Ground-state phase diagram of the 3-state Potts model on the stretched triangular lattice

The infinite stretched triangular lattice consists of the integer points (x, y) with x + y even, with metric R² = x² + 5y². Each site has one of 3 colours s, and H = Σ J δ(sᵢ, sⱼ), counting each pair once, with couplings labelled by symmetry class.

class | R² | example | pairs per site
1 | 4 | (0,0) to (2,0) | 1
2 | 6 | (0,0) to (1,1) | 2
4 | 16 | (0,0) to (4,0) | 1

Bound the ground-state energy per site, E₀, for all real J₁, J₂ and J₄.

With spatial averages P = ⟨δ(sᵢ, sⱼ)⟩, the energy per site is E = J₁P₁ + 2J₂P₂ + J₄P₄. An inequality that holds in every state of a small cluster can be averaged over all the cluster's symmetry images. That makes it a linear constraint on these moments in any configuration, periodic or not. Below, a, b, c, … are the values on a cluster's sites, in order, and brackets give the classes of their pairs.

On the straight row a (−2,0), b (0,0), c (2,0) [ab, bc in class 1; ac in 4], weights 1, −1, 1 give ⟨Σ N²⟩ = 3 − 4P₁ + 2P₄ ≥ 1, or L₁ = 1 − 2P₁ + P₄ ≥ 0. Here N is the total weight of the sites of one colour, and 3 integers with a given sum have the least Σ N² when as equal as possible.
On the triangle a (0,0), b (2,0), c (1,1) [ab in 1; ac, bc in 2], weights 1, 1, −1 give ⟨Σ N²⟩ = 3 + 2P₁ − 4P₂ ≥ 1, or L₂ = 1 + P₁ − 2P₂ ≥ 0.
On (0,0), (4,0), (1,1) [ac in 2; bc in a further class 3, with R² = 14; ab in 4], weights 1, −1, 1 give ⟨Σ N²⟩ = 3 + 2P₂ − 2P₄ − 2P₃ ≥ 1, or 1 + P₂ − P₄ − P₃ ≥ 0. On the parallelogram a (0,0), b (2,0), c (−1,1), d (1,1) [ab, cd in 1; ac, ad, bd in 2; bc in 3], unit weights give ⟨Σ N²⟩ = 4 + 4P₁ + 6P₂ + 2P₃ ≥ 4+1+1, or −1 + 2P₁ + 3P₂ + P₃ ≥ 0. Adding these two cancels P₃ and leaves L₃ = 2P₁ + 4P₂ − P₄ ≥ 0.

These, with the obvious P₁ ≥ 0, P₂ ≥ 0, P₄ ≥ 0 and 1 − P₄ ≥ 0, enclose a polytope with 9 vertices. As E is linear, its least value at a vertex bounds E₀ from below.

vertex | k with Lₖ = 0 | P₁ | P₂ | P₄ | E
I | 1, 2 | 1 | 1 | 1 | J₁ + 2J₂ + J₄
II | 1 | 1 | 0 | 1 | J₁ + J₄
III | 2 | 0 | 1/2 | 1 | J₂ + J₄
IV | 2 | 0 | 1/2 | 0 | J₂
V | 3 | 0 | 0 | 0 | 0
VI | 1, 2 | 1/2 | 3/4 | 0 | (J₁ + 3J₂)/2
VII | 3 | 1/2 | 0 | 1 | (J₁ + 2J₄)/2
VIII | 3 | 0 | 1/4 | 1 | (J₂ + 2J₄)/2
IX | 1 | 1/2 | 0 | 0 | J₁/2

Periodic structures realize these:
I: colour 1 everywhere.
II: colour 1 where x ≡ 0 mod 2; otherwise colour 2 (2-site cell).
III: colour 1 where x − y ≡ 0 mod 4; otherwise colour 2 (2-site cell).
IV: colour 1 where x − y ≡ 0 mod 3; colour 2 for 1; otherwise colour 3 (3-site cell).
V: colour 1 where x ≡ 0 mod 3; colour 2 for 2; otherwise colour 3 (3-site cell).
VI: colour 1 where x − y ≡ 0, 2 mod 8; otherwise colour 2 (4-site cell).
VII: colour 1 at (0,0); colour 2 at (0,2); otherwise colour 3, with periods (4,0), (2,2) (4-site cell).
VIII: colour 1 at (0,0); colour 2 at (1,3); otherwise colour 3, with periods (4,0), (2,2) (4-site cell).
IX: colour 1 where 5x − y ≡ 0, 2 mod 12; colour 2 for 4, 6; otherwise colour 3 (6-site cell).

As all 9 are realized, the bound is always exact. A realized vertex is a ground state wherever no adjacent vertex (in brackets) is lower, for example:
III: J₁ + J₂ ≥ 0 (I), J₄ ≤ 0 (IV), J₂ ≤ 0 (VIII).
IV: J₄ ≥ 0 (III), J₂ ≤ 0 (V), J₁ + J₂ ≥ 0 (VI).
V: J₂ ≥ 0 (IV), J₁ + 2J₄ ≥ 0 (VII), J₂ + 2J₄ ≥ 0 (VIII), J₁ ≥ 0 (IX).
VI: J₁ + J₂ + 2J₄ ≥ 0 (I), J₁ + J₂ ≤ 0 (IV), J₂ ≤ 0 (IX).
VII: J₁ ≥ 0 (II), J₁ + 2J₄ ≤ 0 (V), J₂ ≥ J₁ (VIII).
VIII: J₂ ≥ 0 (III), J₂ + 2J₄ ≤ 0 (V), J₁ ≥ J₂ (VII).
IX: J₁ + 2J₄ ≥ 0 (II), J₁ ≤ 0 (V), J₂ ≥ 0 (VI).

The last table starts from the box in which each moment has its own range, and admits the Lₖ by cluster size. It counts the region's vertices and those that a structure realizes. The searches whose results were kept took 0.06 s, with candidate clusters and inequalities already listed.

inequalities | vertices | realized | relative volume
none | 8 | 3 | 2.00
up to 3 sites | 8 | 7 | 1.04
up to 4 sites | 9 | 9 | 1.00